A stack of five layers of electrons

Fermions with the Coulomb interaction fill parallel planes, each with density 1/(πr_s²) and a neutralizing background in that plane, with no tunnelling. In Hartree units, we bound the ground-state energy per particle, ε, for d = 0.5, 1 and 2.

Layer | Height z | Charge | r_s | Flavours | Principal masses
1 | 0 | −1 | 1 | 2 | 1
2 | d | −1 | 1 | 4 | 5, 25
3 | 3d | −1 | 0.8 | 4 | 1, 9
4 | 5d | −1 | 0.6 | 2 | 1, 5
5 | 6d | −1 | 0.8 | 4 | 2, 4

Bounds on ε are rounded outwards (lower ones down, upper ones up). Gaps and the trial's gain come from the printed numbers.

A layer with ν flavours has kinetic energy at least t = 1/(ν m r_s²), and its Fermi sea has the exchange energy −8/(3π√ν r_s), with m the masses' geometric mean and exchange reduced by the ellipse. From above, each layer is independently a sea, a polarized sea or a crystal (a polarized determinant of Gaussians on a triangular lattice). Let x be its share of the particles.

Layer | Share x | t | Exchange | Best state | Kinetic | Potential
1 | 144/1138 | 0.5000 | −0.600 | sea | 0.5000 | −0.6002
2 | 144/1138 | 0.0224 | −0.408 | crystal | 0.1722 | −0.9433
3 | 225/1138 | 0.1302 | −0.493 | polarized | 0.5208 | −0.9861
4 | 400/1138 | 0.6211 | −0.961 | sea | 0.6211 | −0.9613
5 | 225/1138 | 0.1381 | −0.527 | polarized | 0.5524 | −1.0531
So Σxt = 0.3375 and ε ≤ −0.420.

From below (Onsager, Lieb–Narnhofer), smear each charge of layer i, and its background, over a ball of radius Rᵢ, and let zᵢⱼ be the layers' distances. By Newton's theorem that can only lower repulsion. The smeared energy is positive, once the self-energies 3x/(5R) are added. A sheet's potential is −2πn|z|, so unsmearing the backgrounds costs xᵢ⟨|zᵢⱼ + h − h′| − zᵢⱼ⟩/r_s,j² for each ordered pair of layers, h and h′ being heights in their balls. Within a layer that's 18xR/(35r_s²). For hollow shells 3/5 and 18/35 become 1/2 and 2/3.

d = 0.5 | 1 | 2 | 3 | 4 | 5
R | 0.84 | 0.8 | 0.8 | 0.58 | 0.64
R/r_s | 0.84 | 0.80 | 1.0 | 0.97 | 0.80
self-energy | 0.0904 | 0.0949 | 0.1483 | 0.3636 | 0.1854
own background | 0.0547 | 0.0521 | 0.1271 | 0.2912 | 0.1017
The overlap 4–5 (0.58 + 0.64 > 0.5) costs 0.0370, 1–2 (0.84 + 0.8 > 0.5) costs 0.0236, 2–3 (0.8 + 0.8 > 1) costs 0.0021 and 3–4 (0.8 + 0.58 > 1) costs 0.0012. The remaining overlap 1–3 costs less than 0.0001. So ε ≥ 0.3375 − 0.8826 − 0.6268 − 0.0640, which certifies −1.236.

d = 1 | 1 | 2 | 3 | 4 | 5
R | 0.97 | 0.96 | 0.86 | 0.64 | 0.82
R/r_s | 0.97 | 0.96 | 1.1 | 1.1 | 1.0
self-energy | 0.0783 | 0.0791 | 0.1379 | 0.3295 | 0.1447
own background | 0.0631 | 0.0625 | 0.1366 | 0.3214 | 0.1303
The overlap 1–2 (0.97 + 0.96 > 1) costs 0.0053 and 4–5 (0.64 + 0.82 > 1) costs 0.0025. So ε ≥ 0.3375 − 0.7695 − 0.7139 − 0.0078, which certifies −1.154.

d = 2 | 1 | 2 | 3 | 4 | 5
R | 1.08 | 1.08 | 0.86 | 0.65 | 0.86
R/r_s | 1.1 | 1.1 | 1.1 | 1.1 | 1.1
self-energy | 0.0703 | 0.0703 | 0.1379 | 0.3245 | 0.1379
own background | 0.0703 | 0.0703 | 0.1366 | 0.3264 | 0.1366
The overlap 1–2 costs less than 0.0001. So ε ≥ 0.3375 − 0.7409 − 0.7402 − 0.0001, which certifies −1.144.

ε ≥ | d = 0.5 | d = 1 | d = 2
equal shells | −1.330 (R = 0.54) | −1.237 (R = 0.62) | −1.232 (R = 0.64)
unequal shells | −1.302 | −1.212 | −1.202
unequal balls | −1.236 | −1.154 | −1.144
best gap/0.758, the trial's gain over Σxt | 108% | 97% | 96%